The head of the 3 ← 0 band of ⁸⁶Sr³⁵Cl⁺

For the ¹Σ⁺ state of ⁸⁶Sr³⁵Cl⁺, let ρ = r/(2.485 Å) > 0 be the scaled bond length and z = 1 − 1/ρ. At rotational quantum number J, in cm⁻¹,

H_J = 0.1098(−d²/dρ² + J(J + 1)/ρ²) + V, V = 294200z² − 311000z³ − 280000z⁴ + 22000z⁵ + 15000000z⁶.

The constant B = 0.1098 belongs to the reduced mass 24.853 u. V was fitted to CCSD(T)/def2-TZVPP energies from 2.24 to 2.81 Å (rms error 0.9 cm⁻¹ about its unrounded minimum) and made to keep a single well outside that range; the rounded numbers define H_J.

Its eigenvalues are E(v, J), v = 0, 1, …. The R branch has lines R(J) = E(3, J + 1) − E(0, J). Find a J at which they stop rising and turn back, and prove it. All claims are about this model, not about experiment.

Bounds, including derived ones, are rounded outwards (lower ones down, upper ones up). Widths come from the rounded bounds, not all of which are printed.

An uncertified grid solution has rotational constants B₀ = 0.109593 and B₃ = 0.108348. With m = J + 1 the lines are then near 1066.00 + 0.217941m − 0.001245m², highest at J ≈ 86.53. The centrifugal term −4Dm³, with D = 0.1098²/294200 = 4.10×10⁻⁸, moves this to 85.1, and the grid's own lines peak at J = 85. A proof needs opposite signs for

R(85) − R(84) = E(3, 86) − E(3, 85) − E(0, 85) + E(0, 84),
R(86) − R(85) = E(3, 87) − E(3, 86) − E(0, 86) + E(0, 85).

Upper bounds alone decide neither. Sharp lower bounds up to v = 3 need a rough one on v = 4. Sturm's theorem gives V ≥ 247600(z − 0.0011)² − 3 on z < 1. This Kratzer potential has the exact levels 247600·0.9989²·(1 − g/n²) − 3, with g = 247600/0.1098 = 2255009.11 and n = v + ½ + √(g + (J + ½)²). Hence E(4, 84) ≥ 2243.9 (n = 1508.544334), E(4, 85) ≥ 2262.2 (n = 1508.600847), E(4, 86) ≥ 2280.7 (n = 1508.658023) and E(4, 87) ≥ 2299.5 (n = 1508.715861).

At J = 86, the 4 functions ρ^(1621.7 + k) exp(−1610ρ), k = 0, 1, 2, 3, have Ritz values θ = 997.13859, 1351.46018, 1703.76274, 2054.12350, rounded up. The residuals (H − θᵢ)φᵢ of the Ritz vectors have the Gram matrix

G ≈ [1.243543, −9.071485, 0.1863676, 0.8710907; −9.071485, 67.14638, −12.99555, 3.501635; 0.1863676, −12.99555, 169.4948, −34.70729; 0.8710907, 3.501635, −34.70729, 331.4666].

The distances to 2280.7 are d = 1283.561, 929.2398, 576.9373, 226.5765. Lehmann's lower bounds are the eigenvalues of the matrix form of Temple's formula,

θᵢδᵢⱼ − Gᵢⱼ/√(dᵢdⱼ) ≈ [997.13762, 0.00831, −0.00022, −0.00162; 0.00831, 1351.38792, 0.01775, −0.00763; −0.00022, 0.01775, 1703.46895, 0.09600; −0.00162, −0.00763, 0.09600, 2052.66056],

namely E(0, 86) ≥ 997.13761, E(1, 86) ≥ 1351.38791, E(2, 86) ≥ 1703.46892 and E(3, 86) ≥ 2052.66058.

The table's first two rows take their upper bounds from ρ^1621.7 to ρ^1624.7, times exp(−1610ρ), and each later row adds one power at either end. Widths of enclosures are relative to 2B = 0.2196, the spacing of lines near the band's origin. Bounds that are not printed are kept to 7 decimals. Lehmann's times leave out optimizing the Kratzer potential and the exponents.

lower bounds | width of E(0, 86) | width of E(3, 86) | R(85) − R(84) | R(86) − R(85) | time
Kratzer | 8870% | 44700% | [−118, 118] | [−118, 118] | 200 ms
Lehmann, 4 functions | 0.45% | 666% | [−1.5, 1.5] | [−1.5, 1.5] | 30 ms
Lehmann, 6 functions | 0.0014% | 656% | [−1.5, 1.5] | [−1.5, 1.5] | 30 ms
Lehmann, 8 functions | 4.6×10⁻⁵% | 0.59% | [−0.0003, 0.0024] | [−0.0029, −0.0002] | 30 ms
Lehmann, 10 functions | 4.6×10⁻⁵% | 0.010% | [0.000990, 0.001033] | [−0.001602, −0.001554] | 40 ms
Lehmann, 12 functions | 4.6×10⁻⁵% | 0.00018% | [0.0010115, 0.0010125] | [−0.0015774, −0.0015764] | 40 ms

Both signs are first decided with 10 functions. The last row gives

J | E(0, J) | E(3, J + 1) | R(J)
84 | [959.8621902, 959.8621903] | [2035.2788451, 2035.2788455] | [1075.4166548, 1075.4166553]
85 | [978.3921562, 978.3921563] | [2053.8098231, 2053.8098235] | [1075.4176668, 1075.4176673]
86 | [997.1377069, 997.1377070] | [2072.5537969, 2072.5537973] | [1075.4160899, 1075.4160904]

So the R branch of ⁸⁶Sr³⁵Cl⁺ turns back at J = 85, about 9.42 cm⁻¹ above the band's origin. The rigid estimate 86.53 is 2 lines too late, and the corrected one, 85.1, names the right line.

Gaps and ratios use the printed bounds unless stated. Intermediate decimals and uncertified values are each rounded from full precision, but the formula for the lines and both estimates of J use the printed constants.